An electron and two charges in a hard spheroid

Let r₁ and r₂ be the distances from z = −0.5 and z = 0.5 on the axis. An electron is kept to r₁ + r₂ < 5, with ψ = 0 on the boundary and H = −½∇² + 1/r₁ − 2/r₂, in effective atomic units. Enclose E, the lowest level with L_z = 0, in the 3D continuum.

Bounds are rounded outwards (lower ones down, upper ones up), as are the least and greatest ratios before they are added. Gaps come from the printed numbers.

Removing the wall and the repulsion gives E ≥ −2.

With ξ, η = (r₁ ± r₂) and ψ = f(ξ)g(η), 2r₁r₂(H − ε)ψ/ψ = α(ξ) + β(η), where
  αf = (1 − ξ²)f″ − 2ξf′ − (½εξ² + ξ)f,
  βg = (η² − 1)g″ + 2ηg′ + (½εη² − 3η)g.
For positive f and g that vanish at the wall, min α + min β ≥ 0 proves E ≥ ε, and max α + max β ≤ 0 proves E ≤ ε, since (H − ε)ψ/ψ then has one sign (Barta). Put ξ = 1 + 4t in f and η = 1 − 2t in g, with derivatives in t from now on. When a quotient's numerator and denominator are expanded in t^j(1 − t)^(n − j), it is a weighted mean of the ratios of their coefficients.

At ε = −1.5:
  αf = −(½t + t²)f″ − (0.5 + 2t)f′ − (0.25 − 2t − 12t²)f, and a finite α needs f″(1) = −(5/3)f′(1),
  f = (1 − t)(47 − 125t + 164t² − 120t³ + 48t⁴ − 8t⁵) = 47 − 172t + 289t² − 284t³ + 168t⁴ − 56t⁵ + 8t⁶,
  α = (74.25 − 22.75t − 331t² + 318t³ + 516t⁴ − 1006t⁵ + 560t⁶ − 96t⁷)/(47 − 125t + 164t² − 120t³ + 48t⁴ − 8t⁵),
  with ratios 74.25/47 ≈ 1.5798, 497/204 ≈ 2.4363, 1091.75/401 ≈ 2.7226, 920.5/470 ≈ 1.9585, 621.75/353 ≈ 1.7613, 358/168 ≈ 2.1310, 96.25/47 ≈ 2.0479, 12.5/6 ≈ 2.0833.
  βg = −(t − t²)g″ − (1 − 2t)g′ − (3.75 − 9t + 3t²)g,
  g = 29 − 64t + 60t² − 29t³ + 6t⁴,
  β = (−44.75 + 133t − 267t² + 396.75t³ − 343.5t⁴ + 141t⁵ − 18t⁶)/(29 − 64t + 60t² − 29t³ + 6t⁴),
  with ratios −44.75/29 ≈ −1.5431, −135.5/110 ≈ −1.2318, −273.25/175 ≈ −1.5614, −236.25/151 ≈ −1.5646, −96.5/74 ≈ −1.3041, −27.25/19 ≈ −1.4342, −2.5/2 ≈ −1.2500.
Since 1.579 − 1.565 > 0, E ≥ −1.5.

At ε = −0.6:
  αf = −(½t + t²)f″ − (0.5 + 2t)f′ − (0.7 + 1.6t − 4.8t²)f,
  f = (1 − t)(22 − 35t + 30t² − 14t³ + 3t⁴) = 22 − 57t + 65t² − 44t³ + 17t⁴ − 3t⁵,
  α = (13.1 + 1.8t − 38.9t² + 6.3t³ + 74.3t⁴ − 72t⁵ + 14.4t⁶)/(22 − 35t + 30t² − 14t³ + 3t⁴),
  with ratios 13.1/22 ≈ 0.595, 80.4/97 ≈ 0.829, 166.6/185 ≈ 0.901, 130.7/196 ≈ 0.667, 74.3/121 ≈ 0.614, 27.5/41 ≈ 0.671, −1/6 ≈ −0.167.
  βg = −(t − t²)g″ − (1 − 2t)g′ − (3.3 − 7.2t + 1.2t²)g,
  g = 13 − 25t + 19t² − 7t³ + t⁴,
  β = (−17.9 + 50.1t − 81.3t² + 89.9t³ − 56.5t⁴ + 15.6t⁵ − 1.2t⁶)/(13 − 25t + 19t² − 7t³ + t⁴),
  with ratios −17.9/13 ≈ −1.377, −57.3/53 ≈ −1.081, −99.3/89 ≈ −1.116, −92.3/79 ≈ −1.168, −42.1/39 ≈ −1.079, −9.8/10 ≈ −0.980, −1.3/1 ≈ −1.300.
Since 0.91 − 0.98 < 0, E ≤ −0.6.

Polynomials fitted to flatten α and β do better, and are checked exactly. Numerical solutions guide the fits and each ε. The ranges are taken at ε ≈ E, and gaps are relative to the free level's binding 2 for charge 2. Degrees 2, 3 and 4 gave no enclosure.
degree | range of α | range of β | lower | upper | relative gap | seconds
6 | 0.13 | 2.7e-4 | −1.19 | −1.01 | 0.090 | 0.2
8 | 0.010 | 1.0e-6 | −1.0669 | −1.0570 | 0.0050 | 0.2
11 | 2.5e-4 | 8.4e-11 | −1.06090 | −1.06065 | 1.3e-4 | 0.2
15 | 1.7e-6 | 2.0e-15 | −1.0607683 | −1.0607665 | 9.0e-7 | 0.2
α and β approach the separation constants 1.349 and −1.349 (uncertified).

Varying the wall's ξ:
wall's ξ | lower | upper
3.8 | −0.8635 | −0.8634
5 | −1.0608 | −1.0607
6.6 | −1.1097 | −1.1095
8.2 | −1.1167 | −1.1161